Certified correlations of a spin-½ Heisenberg strip with four sites, one triangle and one pendant spin per cell

Each cell n ∈ ℤ has spins aₙ, bₙ, cₙ and dₙ of length ½ (ħ = 1), and

H = Σₙ [aₙ·bₙ + aₙ·cₙ + aₙ·aₙ₊₁ + bₙ·cₙ + cₙ·dₙ].

Bound the mean of O = aₙ·aₙ₊₁, averaged over n, in every ground state, and then other correlations.

Bounds, including those on probabilities, are rounded outwards (lower ones down, upper ones up). Widths and probabilities come from the printed bounds.

The spectrum of O runs from −0.75 to 0.25. A matrix-product state of bond dimension χ = 48 has energy at most U = −1.6495 per cell. A ground state of H is a trial state for H + tΣₙO, so if that operator's energy is at least L(t), then t⟨O⟩ ≥ L(t) − U.

For t = −1, that operator is the sum of the translates of

K = a₁·b₁ + a₁·c₁ + b₁·c₁ + c₁·d₁.

The cluster also holds a₂, which this operator leaves free but the sectors count. The sectors of K begin at −1.5 for total spin ½, −1 for 3/2 and 1 for 5/2. So ⟨O⟩ ≤ (−1.5 + 1.6495)/(−1) ≤ −0.149.

Averaged over translations, any state's density matrix on the consecutive sites d₁, a₂, b₂, c₂, d₂, a₃, b₃, c₃, d₃, a₄, b₄ (written d₁…b₄) has equal marginals on its first and last seven spins. Minimizing the energy over all such matrices, at round values of t picked with hindsight from the optimization below, gives:

t | L(t) | ⟨O⟩
−1 | −1.501 | ≤ −0.148
−0.5 | −1.543 | ≤ −0.213
−0.2 | −1.6164 | ≤ −0.165
0.5 | −1.878 | ≥ −0.457
1 | −2.096 | ≥ −0.447
2 | −2.563 | ≥ −0.457

With t optimized for each side, and shown rounded, the interval closes as follows. Each row rests on separate certificates, which are not printed. At infinite t, H drops out, which leaves a bound on O alone, such as an end of its spectrum. Widths are fractions of the operator's spectral range.

best cluster tried of each length, by L(0) | L(0) | best t (lower, upper) | ⟨O⟩ | width | time
a₁…a₂ | −1.869 | ∞, −0.7655 | −0.75 to −0.171 | 58% | 0.05 s
a₁…b₂ | −1.869 | ∞, −0.7655 | −0.75 to −0.171 | 58% | 0.06 s
a₁…c₂ | −1.845 | ∞, −0.727 | −0.75 to −0.175 | 58% | 0.09 s
a₁…d₂ | −1.845 | ∞, −0.727 | −0.75 to −0.175 | 58% | 0.1 s
a₁…a₃ | −1.691 | 1.19, −0.475 | −0.456 to −0.209 | 25% | 0.3 s
d₁…a₄ | −1.687 | 1.02, −0.459 | −0.451 to −0.211 | 24% | 0.7 s
d₁…b₄ | −1.683 | 0.89, −0.4298 | −0.446 to −0.217 | 23% | 3 s

Without any U, d₁…b₄ allows −0.501 to 0.25; with U = −0.87499 (χ = 1), −0.501 to 0.25; with U = −1.509 (χ = 2), −0.500 to −0.009; with U = −1.619 (χ = 4), −0.472 to −0.156; with U = −1.6449 (χ = 8), −0.451 to −0.206.

The same method bounds other means. The last two columns, from the density matrix that gives L(0) and from the trial state, are uncertified.

operator | spectral range | proved on d₁…b₄ | width | at L(0) | trial state
aₙ·bₙ | 1 | −0.645 to −0.241 | 40% | −0.469 | −0.510
aₙ·cₙ | 1 | −0.163 to 0.111 | 27% | −0.016 | 0.001
aₙ·aₙ₊₁ | 1 | −0.446 to −0.217 | 23% | −0.352 | −0.294
bₙ·cₙ | 1 | −0.360 to 0.046 | 41% | −0.139 | −0.136
cₙ·dₙ | 1 | −0.749 to −0.584 | 17% | −0.706 | −0.710
dₙ·aₙ₊₁ | 1 | −0.113 to 0.111 | 22% | 0.006 | 0.009
bₙ·dₙ | 1 | −0.053 to 0.217 | 27% | 0.107 | 0.104
cₙ·aₙ₊₁ | 1 | −0.115 to 0.098 | 21% | −0.0004 | −0.002
dₙ·bₙ₊₁ | 1 | −0.219 to 0.081 | 30% | −0.072 | −0.058

These averages over n have consequences. The spins cₙ and dₙ are entangled for at least some n, as −0.584 < −0.25, the limit for separable states, and form a singlet with mean probability 83.4 to 99.9%. The signs of ⟨aₙ·cₙ⟩, ⟨bₙ·cₙ⟩, ⟨dₙ·aₙ₊₁⟩, ⟨bₙ·dₙ⟩, ⟨cₙ·aₙ₊₁⟩ and ⟨dₙ·bₙ₊₁⟩ stay open.